Building the Kantorovich potential of four electrons on 10 sites of a square lattice

A finite lattice model has four electrons, at most one per site. The sites are A (1,0), B (2,0), C (0,1), D (1,1), E (2,1), F (1,2), G (2,2), H (3,2), J (1,3), K (2,3):

    A B
  C D E
    F G H
    J K

The Coulomb pair energy 36/r is rounded to w = 36, 25, 18, 16, 13, 12, 11 at squared distances r² = 1, 2, 4, 5, 8, 9, 10. The mean occupations are ρ = A 0.15, B 0.2, C 0.2, D 0.25, E 0.3, F 0.4, G 0.6, H 0.4, J 0.55, K 0.95. A plan is a mixture of configurations (lists of occupied sites) with these means, and V is the least mean repulsion of any plan. No quantum state with these occupations has less.

The pair energies are
   B  C  D  E  F  G  H  J  K
A 36 25 36 25 18 16 13 12 11
B    16 25 36 16 18 16 11 12
C       36 18 25 16 11 16 13
D          36 36 25 16 18 16
E             25 36 25 16 18
F                36 18 36 25
G                   36 25 36
H                      16 25
J                         36

Given any potential u on the sites, call a configuration's repulsion minus its sum of u its net energy. If c is the lowest of the 210 net energies, averaging gives V ≥ c + Σ u_i ρ_i. Start from the Hartree potential Σ_{j≠i} w_ij ρ_j, rounded: u = A 68, B 67, C 67, D 89, E 91, F 100, G 103, H 80, J 87, K 77. The lowest is BDGJ, with c = 122 − 67 − 89 − 103 − 87 = −224, so V ≥ −224 + 341.35 = 117.35.

If every lowest configuration has at most k electrons in a set S, but ρ(S) > k, raising u on S by δ gains δ(ρ(S) − k), until a fuller configuration ties. Each step scans many sets for an S with a large gain. It lists the configurations that are lowest, then one that ties with them soonest and its present net energy.
1. S = GK has ρ = 1.55 but gets 1 from BDGJ. AFGK has 2 there, at 142 − 68 − 100 − 103 − 77 = −206, so δ = 18. Now u = (68, 67, 67, 89, 91, 100, 121, 80, 87, 95), c = −242, V ≥ 127.25.
2. S = EFHJK has ρ = 2.6 but gets at most 2 from AFGK, BDGJ. EFHK has 4 there, at 136 − 91 − 100 − 80 − 95 = −230, so δ = 12/2 = 6. Now u = (68, 67, 67, 89, 97, 106, 121, 86, 93, 101), c = −254, V ≥ 130.85.
3. S = JK has ρ = 1.5 but gets 1 from AFGK, EFHK. DGJK has 2 there, at 156 − 89 − 121 − 93 − 101 = −248, so δ = 6. Now u = (68, 67, 67, 89, 97, 106, 121, 86, 99, 107), c = −260, V ≥ 133.85.
4. S = BCHJK has ρ = 2.3 but gets at most 2 from AFGK, DGJK, EFHK. BGJK has 3 there, at 138 − 67 − 121 − 99 − 107 = −256, so δ = 4. Now u = (68, 71, 71, 89, 97, 106, 121, 90, 103, 111), c = −268, V ≥ 135.05.
5. S = C has ρ = 0.2 but gets none from BGJK, DGJK, EFHK. CEGJ has 1 there, at 127 − 71 − 97 − 121 − 103 = −265, so δ = 3. Now u = (68, 71, 74, 89, 97, 106, 121, 90, 103, 111), c = −268, V ≥ 135.65.
6. S = ACFGK has ρ = 2.3 but gets 2 from BGJK, CEGJ, CEJK, CGHJ, DGJK, EFHK. AGJK has 3 there, at 136 − 68 − 121 − 103 − 111 = −267, so δ = 1. Now u = (69, 71, 75, 89, 97, 107, 122, 90, 103, 112), c = −270, V ≥ 135.95.
7. S = ABCDF has ρ = 1.2 but gets 1 from AGJK, BGJK, CEGJ, CEJK, CGHJ, CGJK, DGJK, EFHK. BCGJ has 2 there, at 102 − 71 − 75 − 122 − 103 = −269, so δ = 1. Now u = (70, 72, 76, 90, 97, 108, 122, 90, 103, 112), c = −271, V ≥ 136.15.
8. S = ABCDFHJK has ρ = 3.1 but gets at most 3 from AGJK, BCGJ, BCGK, BFGK, BGJK, CEGJ, CEJK, CGHJ, CGJK, DGJK, EFHK. AFHK has 4 there, at 110 − 70 − 108 − 90 − 112 = −270, so δ = 1. Now u = (71, 73, 77, 91, 97, 109, 122, 91, 104, 113), c = −274, V ≥ 136.25.

The lowest configurations can now be mixed into ρ, and such a plan attains the bound:
probability | configuration | repulsion | sum of u
0.25 | DGJK | 25 + 18 + 16 + 25 + 36 + 36 = 156 | 430
0.25 | EFHK | 25 + 25 + 18 + 18 + 25 + 25 = 136 | 410
0.15 | AGJK | 16 + 12 + 11 + 25 + 36 + 36 = 136 | 410
0.1 | BFHK | 16 + 16 + 12 + 18 + 25 + 25 = 112 | 386
0.05 | BCGK | 16 + 18 + 12 + 16 + 13 + 36 = 111 | 385
0.05 | BFGK | 16 + 18 + 12 + 36 + 25 + 36 = 143 | 417
0.05 | CEJK | 18 + 16 + 13 + 16 + 18 + 36 = 117 | 391
0.05 | CGHJ | 16 + 11 + 16 + 36 + 25 + 16 = 120 | 394
0.05 | CGJK | 16 + 16 + 13 + 25 + 36 + 36 = 142 | 416
Hence V = 0.25·156 + 0.25·136 + 0.15·136 + 0.1·112 + 0.05·111 + 0.05·143 + 0.05·117 + 0.05·120 + 0.05·142 = 136.25, which is 34.44 below the mean field, Σ_{i<j} w_ij ρ_i ρ_j ≈ 170.69. Relative to that 34.44, the gap was 55% initially, 16% after step 2, 3.5% after step 4, 0.87% after step 6 and 0.29% after step 7.